Order of two Bloch levels at Γ in a tetragonal lattice with space group P42₁2

A particle in the infinite continuum has H = −∇² + V, with

V = −0.2 C₁ + 0.3 C₂ − 0.2 C₃
C₁ = cos z
C₂ = cos x sin z − cos y sin z
C₃ = sin 2x sin y cos z + sin x sin 2y cos z

The coordinates are the phases bᵢ·r of the cell's reciprocal basis, so ∇² = ∂x² + ∂y² + 0.75∂z², with energies in units of ħ²b₁²/2m. Reciprocal vectors G = (h, j, l) have integer entries, and |G|² = h² + j² + 0.75l².

At Bloch vector k = (0, 0, 0), sector A is even under (x, y, z) → (y, x, −z), and odd under (−x + π, y + π, −z). Sector B is even under (x + π, −y + π, −z), and odd under (−x + π, y + π, −z). Bound their lowest levels, E_A and E_B, and Δ = E_B − E_A.

Bounds are rounded outwards (lower ones down, upper ones up). Percentages and bounds on Δ come from the printed numbers.

Term by term V ≥ −(0.2×1 + 0.3×2 + 0.2×2) = −1.2, and subdividing the cell proves V ≥ v = −0.633.

Sector A has symmetrized waves of kinetic energy 1, 1.75, 2, …, of which 14 are needed.

function | kinetic energy t | mean square
f₁ = cos x + cos y | 1 | 1
f₂ = cos x cos z + cos y cos z | 1.75 | 1/2
f₃ = sin x sin y | 2 | 1/4
f₄ = sin x sin y cos z | 2.75 | 1/8
f₅ = cos x cos 2z + cos y cos 2z | 4 | 1/2
f₆ = cos 2x sin z − cos 2y sin z | 4.75 | 1/2
f₇ = sin x sin y cos 2z | 5 | 1/8
f₈ = cos 2x sin 2z − cos 2y sin 2z | 7 | 1/2
f₉ = sin 2x sin 2y | 8 | 1/4
f₁₀ = sin 2x sin 2y cos z | 8.75 | 1/8
f₁₁ = sin 3x sin y + sin x sin 3y | 10 | 1/2
f₁₂ = sin 3x sin y cos z + sin x sin 3y cos z | 10.75 | 1/4
f₁₃ = sin 2x sin 2y cos 2z | 11 | 1/8
f₁₄ = sin 3x sin y cos 2z + sin x sin 3y cos 2z | 13 | 1/4

C₁f₁ = f₂
C₂f₁ = (1/2) f₆
C₃f₁ = f₄ + f₁₀ + (1/2) f₁₂
Vf₁ = −0.2 f₂ − 0.2 f₄ + 0.15 f₆ − 0.2 f₁₀ − 0.1 f₁₂
C₁f₂ = (1/2) f₁ + (1/2) f₅
C₂f₂ = (1/4) f₈
C₃f₂ = (1/2) f₃ + (1/2) f₇ + (1/2) f₉ + (1/4) f₁₁ + (1/2) f₁₃ + (1/4) f₁₄
Vf₂ = −0.1 f₁ − 0.1 f₃ − 0.1 f₅ − 0.1 f₇ + 0.075 f₈ − 0.1 f₉ − 0.05 f₁₁ − 0.1 f₁₃ − 0.05 f₁₄

So f₁ has energy θ = 1, and squared couplings (after normalization) w₂ = 0.2²/2 = 0.02, w₄ = 0.2²/8 = 0.005, w₆ = 0.15²/2 = 0.01125, w₁₀ = 0.2²/8 = 0.005 and w₁₂ = 0.1²/4 = 0.0025. Orthogonal to f₁ and f₂, H ≥ t + v ≥ 2 − 0.633 = 1.367. So E = 0.964 is a lower bound if the Schur complement of H − E on f₁ and f₂ is nonnegative. Each other function lowers that by at most the product of its couplings over t + v − E, which leaves [[a, b], [b, c]], with
a = 0.036 − 0.005/1.153 − 0.01125/3.153 − 0.005/7.153 − 0.0025/9.153 ≥ 0.0271
c = 0.393 − 0.0025/0.403 − 0.005/2.403 − 0.00125/3.403 − 0.0028125/5.403 − 0.0025/6.403 − 0.00125/8.403 − 0.00125/9.403 − 0.000625/11.403 ≥ 0.3831
b = −0.1
As a > 0 and ac ≥ b², E_A ≥ 0.964. From above, f₁ + u f₂ has energy (1 − 0.2 u + 0.875 u²)/(1 + 0.5 u²), and u = 0.26 gives E_A ≤ 0.975.

Sector B starts at t = 1, 1.75, 1.75, …, of which 19 are needed.

function | t | mean square
g₁ = sin y | 1 | 1/2
g₂ = sin y cos z | 1.75 | 1/4
g₃ = sin x cos y | 2 | 1/4
g₄ = cos x sin y sin z | 2.75 | 1/8
g₅ = sin x cos y cos z | 2.75 | 1/8
g₆ = sin 2x | 4 | 1/2
g₇ = sin y cos 2z | 4 | 1/4
g₈ = sin 2x cos z | 4.75 | 1/4
g₉ = sin 2y sin z | 4.75 | 1/4
g₁₀ = cos x sin y sin 2z | 5 | 1/8
g₁₁ = sin x cos y cos 2z | 5 | 1/8
g₁₂ = sin 2x cos 2z | 7 | 1/4
g₁₃ = sin 2y sin 2z | 7 | 1/4
g₁₄ = sin 2x cos 2y | 8 | 1/4
g₁₅ = sin 2x cos 2y cos z | 8.75 | 1/8
g₁₆ = sin x cos 3y | 10 | 1/4
g₁₇ = sin x cos 3y cos z | 10.75 | 1/8
g₁₈ = sin 2x cos 2y cos 2z | 11 | 1/8
g₁₉ = sin x cos 3y cos 2z | 13 | 1/8

C₁g₁ = g₂
C₂g₁ = g₄ − (1/2) g₉
C₃g₁ = (1/2) g₅ + (1/2) g₈ − (1/2) g₁₅ − (1/2) g₁₇
Vg₁ = −0.2 g₂ + 0.3 g₄ − 0.1 g₅ − 0.1 g₈ − 0.15 g₉ + 0.1 g₁₅ + 0.1 g₁₇
C₁g₂ = (1/2) g₁ + (1/2) g₇
C₂g₂ = (1/2) g₁₀ − (1/4) g₁₃
C₃g₂ = (1/4) g₃ + (1/4) g₆ + (1/4) g₁₁ + (1/4) g₁₂ − (1/4) g₁₄ − (1/4) g₁₆ − (1/4) g₁₈ − (1/4) g₁₉
Vg₂ = −0.1 g₁ − 0.05 g₃ − 0.05 g₆ − 0.1 g₇ + 0.15 g₁₀ − 0.05 g₁₁ − 0.05 g₁₂ − 0.075 g₁₃ + 0.05 g₁₄ + 0.05 g₁₆ + 0.05 g₁₈ + 0.05 g₁₉

Here θ = 1, and w₂ = 0.2²/2 = 0.02, w₄ = 0.3²/4 = 0.0225, w₅ = 0.1²/4 = 0.0025, w₈ = 0.1²/2 = 0.005, w₉ = 0.15²/2 = 0.01125, w₁₅ = 0.1²/4 = 0.0025 and w₁₇ = 0.1²/4 = 0.0025. Keeping g₁ and g₂, with E = 0.947 below 1.75 − 0.633:
a = 0.053 − 0.025/1.17 − 0.01625/3.17 − 0.0025/7.17 − 0.0025/9.17 ≥ 0.0258
c = 0.4015 − 0.00125/0.42 − 0.0075/2.42 − 0.00625/3.42 − 0.0040625/5.42 − 0.00125/6.42 − 0.00125/8.42 − 0.000625/9.42 − 0.000625/11.42 ≥ 0.3923
b = −0.1
As a > 0 and ac ≥ b², E_B ≥ 0.947. From above, g₁ + u g₂ has energy (1 − 0.2 u + 0.875 u²)/(1 + 0.5 u²), and u = 0.26 gives E_B ≤ 0.975.

So far −0.028 ≤ Δ ≤ 0.011, which leaves the order open. Now let P project on a sector's n functions of least kinetic energy, listed above or not. Ritz's upper bound ignores the rest. Schur's lower bound keeps the couplings to them, but lowers V to −0.633 among them. Aronszajn's lowers W = V + 0.633 ≥ 0 to WP(PWP)⁻¹PW, and also bounds the second level, which Temple's inequality needs.

sector | n | Ritz (upper) | Schur | Aronszajn | Temple | (upper − best lower)/splitting | time
A | 1 | 1.000 | 0.899 | 0.909 | 0.808 | 773% | 4 ms
A | 3 | 0.9741 | 0.9649 | 0.9652 | 0.9426 | 76% | 4 ms
A | 8 | 0.9682 | 0.9670 | 0.9670 | 0.9578 | 10% | 4 ms
A | 18 | 0.96744 | 0.96714 | 0.96714 | 0.96398 | 2.5% | 5 ms
A | 42 | 0.96716349 | 0.96716330 | 0.96716330 | 0.96715916 | 0.0016% | 8 ms
B | 1 | 1.000 | 0.887 | 0.900 | 0.433 | 849% | 4 ms
B | 3 | 0.975 | 0.947 | 0.948 | 0.849 | 229% | 4 ms
B | 9 | 0.9605 | 0.9545 | 0.9546 | 0.9288 | 50% | 5 ms
B | 21 | 0.95601 | 0.95534 | 0.95534 | 0.94851 | 5.7% | 6 ms
B | 49 | 0.9553979 | 0.9553902 | 0.9553903 | 0.9552727 | 0.065% | 13 ms
B | 111 | 0.95539070 | 0.95539067 | 0.95539067 | 0.95538993 | 0.00025% | 46 ms

Hence −0.01177282 ≤ Δ ≤ −0.01177260, and B is lower. Among all the levels at this k (uncertified), E_A is band 6 and E_B is shared by bands 4 and 5.

First-order perturbation theory gives Δ = 0, missing the splitting. Second order gives 1 − 0.02/0.75 − 0.005/1.75 − 0.01125/3.75 − 0.005/7.75 − 0.0025/9.75 ≈ 0.96657 for A, which is provably too low, by about 5.0% of |Δ|. For B it gives 1 − 0.02/0.75 − 0.025/1.75 − 0.01625/3.75 − 0.0025/7.75 − 0.0025/9.75 ≈ 0.95414, which is provably too low, by about 11% of |Δ|.

Against E_B ≈ 0.955391, at n = 9 the Ritz value, 0.960447, is 0.005056 too high and the Schur bound, 0.954517, is 0.000874 too low. The omitted part of the state has mean kinetic energy 5.1 and mean potential −0.05 (uncertified), where the bound assumes −0.633. Giving every omitted function the least of their kinetic energies, 4.75, makes the Schur bound 0.953465, which multiplies its error by 2.2. Using the floor −1.2 instead makes the Schur bound 0.953325, which multiplies its error by 2.4.